Ising model on the stuffed kagome lattice, with J₁, J₁′, J₃ and h

The infinite stuffed kagome lattice consists of the integer points (x, y), of type A where x and y are both even and B elsewhere, with metric R² = x² + xy + y². Each site has a spin σ = ±1, and H = Σ J σᵢσⱼ − Σ h σᵢ, counting each pair once, with couplings labelled by symmetry class.

class | R² | example | pairs per site
1 | 1 | (0,0) to (1,0), A–B | 3/2
1′ | 1 | (1,0) to (0,1), B–B | 3/2
3 | 4 | (0,1) to (2,1), B–B, ends share no class-1 neighbours | 3/2

Bound the ground-state energy per site, E₀, for (J₁, J₁′, J₃, h) = (4, −1, 2, 2), (−3, 1, 1, 1), (−6, 6, 1, 8), (4, 4, 1, 3), (4, −3, 1, 1) and (3, 3, −1, 3).

With spatial averages M = ⟨σ⟩ and C = ⟨σᵢσⱼ⟩, the energy per site is E = (3/2)J₁C₁ + (3/2)J₁′C₁′ + (3/2)J₃C₃ − (1/4)hM_A − (3/4)hM_B. An inequality that holds in every state of a small cluster can be averaged over all the cluster's symmetry images. That makes it a linear constraint on these moments in any configuration, periodic or not. Below, a, b, c, … are the values on a cluster's sites, in order, and brackets give the classes of their pairs. Each step adds a constraint that the last optimum violates, and minimizes E again. The steps were picked from a wider search, with the final certificate known.

For (4, −1, 2, 2), E = −(1/2)M_A − (3/2)M_B + 6C₁ − (3/2)C₁′ + 3C₃. Term by term, E ≥ −25/2 at the moments (M_A, M_B, C₁, C₁′, C₃) = (1, 1, −1, 1, −1).
On the pair a (0,1), b (2,1) [types BB; in class 3], L₁ = ⟨(1−a)(1−b)⟩ = 1 − 2M_B + C₃ ≥ 0. It was −2 at the last optimum; now linear programming gives E ≥ −11 at (1, 0, −1, 1, −1).
On (0,0), (1,0) [types AB; in class 1], L₂ = ⟨(1−a)(1−b)⟩ = 1 − M_A − M_B + C₁ ≥ 0. It was −1; now E ≥ −21/2 at (0, 0, −1, 1, −1).
On the straight row a (0,1), b (1,1), c (2,1) [types BBB; ab, bc in class 1′; ac in 3], ⟨(a−b+c)²⟩ = 3 − 4C₁′ + 2C₃ ≥ 1, as the sum is odd, so L₃ = 1 − 2C₁′ + C₃ ≥ 0. It was −2; now E ≥ −9 at (0, 0, −1, 0, −1).
On (0,0), (1,0), (0,1) [types ABB; ab, ac in 1; bc in 1′], (a+b+c)² ≥ 1 gives L₄ = 1 + 2C₁ + C₁′ ≥ 0. It was −1; now E ≥ −25/4 at (1/2, 0, −1/2, 0, −1).
The certificate is E + 25/4 = (1/2)L₁ + (1/2)L₂ + (17/8)L₃ + (11/4)L₄ + (3/8)(1 + C₃), in which no term is negative. From above, a search of periodic cells suggests σ = −1 only at (0,0), (1,1), (2,1), (1,2), (3,2), (2,3), (3,3), with periods (4,0), (0,4) (16-site 2×2 cell). Per cell 18 of 24, 12 of 24 and 24 of 24 pairs are antiparallel, which matches the optimum, so E₀ = −25/4.
Relative to the ordering energy (a uniformly random configuration’s energy minus this one’s), 25/4, the gap went 100%, 76%, 68%, 44%, 0, and dropping one constraint reopens it to 16% (L₁), 4.0% (L₂), 68% (L₃) or 44% (L₄). For general couplings the multipliers are h/4 on L₁, h/4 on L₂, (6J₁ − 12J₁′ − h)/16 on L₃, (6J₁ − h)/8 on L₄ and (12J₁′ + 24J₃ − 6J₁ − 3h)/16 on (1 + C₃). Varying h alone, the proof holds for 0 ≤ h ≤ 4. Above 4 the structure is beaten by σ = −1 on type A and σ = +1 on type B, with moments (−1, 1, −1, 1, 1).

For (−3, 1, 1, 1), E = −(1/4)M_A − (3/4)M_B − (9/2)C₁ + (3/2)C₁′ + (3/2)C₃. With L₁ to L₄, E ≥ −31/4 at (1, 0, 1, −1, −1).
On the sites of L₂, L₅ = ⟨(1−a)(1+b)⟩ = 1 − M_A + M_B − C₁ ≥ 0. It was −1; now E ≥ −15/2 at (0, 0, 1, −1, −1).
On the sites of L₄, (b+c−a)² ≥ 1 gives L₆ = 1 − 2C₁ + C₁′ ≥ 0. It was −2; now E ≥ −31/8 at (1/2, 0, 1/2, 0, −1).
The certificate is E + 31/8 = (1/2)L₁ + (5/16)L₃ + (1/4)L₅ + (17/8)L₆ + (11/16)(1 + C₃). Take σ = −1 only at (0,0), (1,0), (3,0), (0,1), (3,1), (0,3), (1,3), with periods (4,0), (0,4) (16-site 2×2 cell). Per cell 6 of 24, 12 of 24 and 24 of 24 pairs are antiparallel, which matches the optimum, so E₀ = −31/8.
Relative to the ordering energy, 31/8, the gap went 100%, 94%, 0, and dropping one constraint reopens it to 19% (L₁), 16% (L₃), 3.2% (L₅) or 94% (L₆). The simpler choice of σ = −1 only at (0,1), (3,1), (1,2), with periods (2,2), (−2,4) (12-site √3×√3 cell) has moments (1, 1/3, 1/3, −1/3, −1/3), so the certificate's nonzero terms are L₃ = 4/3 and 1 + C₃ = 2/3, and it lies (5/16)·(4/3) + (11/16)·(2/3) = 7/8 above the lower bound.

For (−6, 6, 1, 8), E = −2M_A − 6M_B − 9C₁ + 9C₁′ + (3/2)C₃. With L₁ to L₆, E ≥ −27/2 at (0, 1, 0, −1, 1).
On (1,0), (0,1) [types BB; in class 1′], L₇ = ⟨(1−a)(1−b)⟩ = 1 − 2M_B + C₁′ ≥ 0. It was −2; now E ≥ −25/2 at (1, 0, 0, −1, −1).
On the sites of L₃, (a+b+c)² ≥ 1 gives L₈ = 1 + 2C₁′ + C₃ ≥ 0. It was −2; now E ≥ −21/2 at (1, 1/3, 1/3, −1/3, −1/3).
The certificate is E + 21/2 = (1/2)L₁ + (9/2)L₆ + (5/2)L₇ + L₈ + 2(1 − M_A). Take σ = −1 only at (0,1), (3,1), (1,2), with periods (2,2), (−2,4) (12-site √3×√3 cell). Per cell 6 of 18, 12 of 18 and 12 of 18 pairs are antiparallel, which matches the optimum, so E₀ = −21/2.
Relative to the ordering energy, 21/2, the gap went 29%, 19%, 0, and dropping one constraint reopens it to 4.8% (L₁), 57% (L₆), 29% (L₇) or 19% (L₈). As C₁ = 1/3 − (1/6)L₁ − (1/2)L₆ + (1/6)L₇ + (1/6)L₈, any configuration within ε of E₀ has 1/3 − (1/3)ε ≤ C₁ ≤ 1/3 + (1/6)ε.

For (4, 4, 1, 3), E = −(3/4)M_A − (9/4)M_B + 6C₁ + 6C₁′ + (3/2)C₃. With L₁ to L₈, E ≥ −11/2 at (1/3, 1/3, −1/3, −1/3, −1/3).
The certificate is E + 11/2 = (1/8)L₁ + (3/4)L₂ + (21/8)L₄ + (5/8)L₇ + (11/8)L₈. Take σ = −1 only where x − y ≡ 0 mod 3 (12-site √3×√3 cell). Per cell 12 of 18, 12 of 18 and 12 of 18 pairs are antiparallel, which matches the optimum, so E₀ = −11/2.
Relative to the ordering energy, 11/2, dropping one constraint reopens the gap to 2.3% (L₁), 9.1% (L₂), 91% (L₄), 23% (L₇) or 50% (L₈). For general couplings the multipliers are (6J₁ − 12J₁′ + 24J₃ + h)/24 on L₁, h/4 on L₂, (6J₁ − h)/8 on L₄, (12J₁′ + 5h − 6J₁ − 24J₃)/24 on L₇ and (12J₁′ + 12J₃ − 6J₁ − h)/24 on L₈. Varying J₁′ alone, the proof holds for 11/4 ≤ J₁′ ≤ 17/4. Below 11/4 the structure is beaten by σ = −1 only at (0,0), (1,1), (2,1), (1,2), (3,2), (2,3), (3,3), with periods (4,0), (0,4) (16-site 2×2 cell), with moments (1/2, 0, −1/2, 0, −1).

For (4, −3, 1, 1), E = −(1/4)M_A − (3/4)M_B + 6C₁ − (9/2)C₁′ + (3/2)C₃. With L₁ to L₈, E ≥ −19/2 at (−1, 1, −1, 1, 1).
The certificate is E + 19/2 = (1/4)L₁ + (1/4)L₂ + (5/4)L₃ + (23/4)(1 + C₁) + 2(1 − C₁′). Take σ = −1 on type A and σ = +1 on type B. Per cell 6 of 6, 0 of 6 and 0 of 6 pairs are antiparallel, which matches the optimum, so E₀ = −19/2.
Relative to the ordering energy, 19/2, dropping one constraint reopens the gap to 5.3% (L₂) or 26% (L₃). Dropping just L₁ costs nothing. As M_B = 1 − (1/2)L₁ + (1/2)L₃ − (1 − C₁′), and M_B ≤ 1 always, any configuration within ε of E₀ has 1 − 2ε ≤ M_B ≤ 1.

For (3, 3, −1, 3), E = −(3/4)M_A − (9/4)M_B + (9/2)C₁ + (9/2)C₁′ − (3/2)C₃. With L₁ to L₈, E ≥ −27/4 at (1, 0, 0, −1, 1).
On (1,0), (0,1), (1,1) [types BBB; all pairs in class 1′], (a+b+c)² ≥ 1 gives L₉ = 1 + 3C₁′ ≥ 0. It was −2; now E ≥ −11/2 at (1/3, 1/3, −1/3, −1/3, 1).
On a (0,0), b (1,0), c (−1,1), d (0,1), e (1,1) [types ABBBB], add these lines, whose means follow the arrows:
  −a → −M_A
  −(b + c + d) → −3M_B
  ab + ac + ad → 3C₁
  bd + be + cd → 3C₁′
  −ce → −C₃
Over 2⁵ states the least sum is −3, so L₁₀ = 3 − M_A − 3M_B + 3C₁ + 3C₁′ − C₃ ≥ 0. It was −4/3; now E ≥ −9/2 at (1, −1/3, −1/3, −1/3, 1).
The certificate is E + 9/2 = (9/8)L₄ + (3/8)L₉ + (3/4)L₁₀ + (3/4)(1 − C₃). Take σ = −1 only where x ≡ 1 mod 2 (4-site cell). Per cell 4 of 6, 4 of 6 and 0 of 6 pairs are antiparallel, which matches the optimum, so E₀ = −9/2.
Relative to the ordering energy, 9/2, the gap went 50%, 22%, 0, and dropping one constraint reopens it to 33% (L₄), 17% (L₉) or 22% (L₁₀). For general couplings the multipliers are (6J₁ − 3h)/8 on L₄, (4J₁′ − 2J₁ − h)/8 on L₉, h/4 on L₁₀, 0 on (1 − M_A) and (−6J₃ − h)/4 on (1 − C₃). Varying h alone, the proof holds for 0 ≤ h ≤ 6. Above 6 the structure is beaten by σ = −1 on type A and σ = +1 on type B, with moments (−1, 1, −1, 1, 1).

The searches whose results were kept took 0.4 s.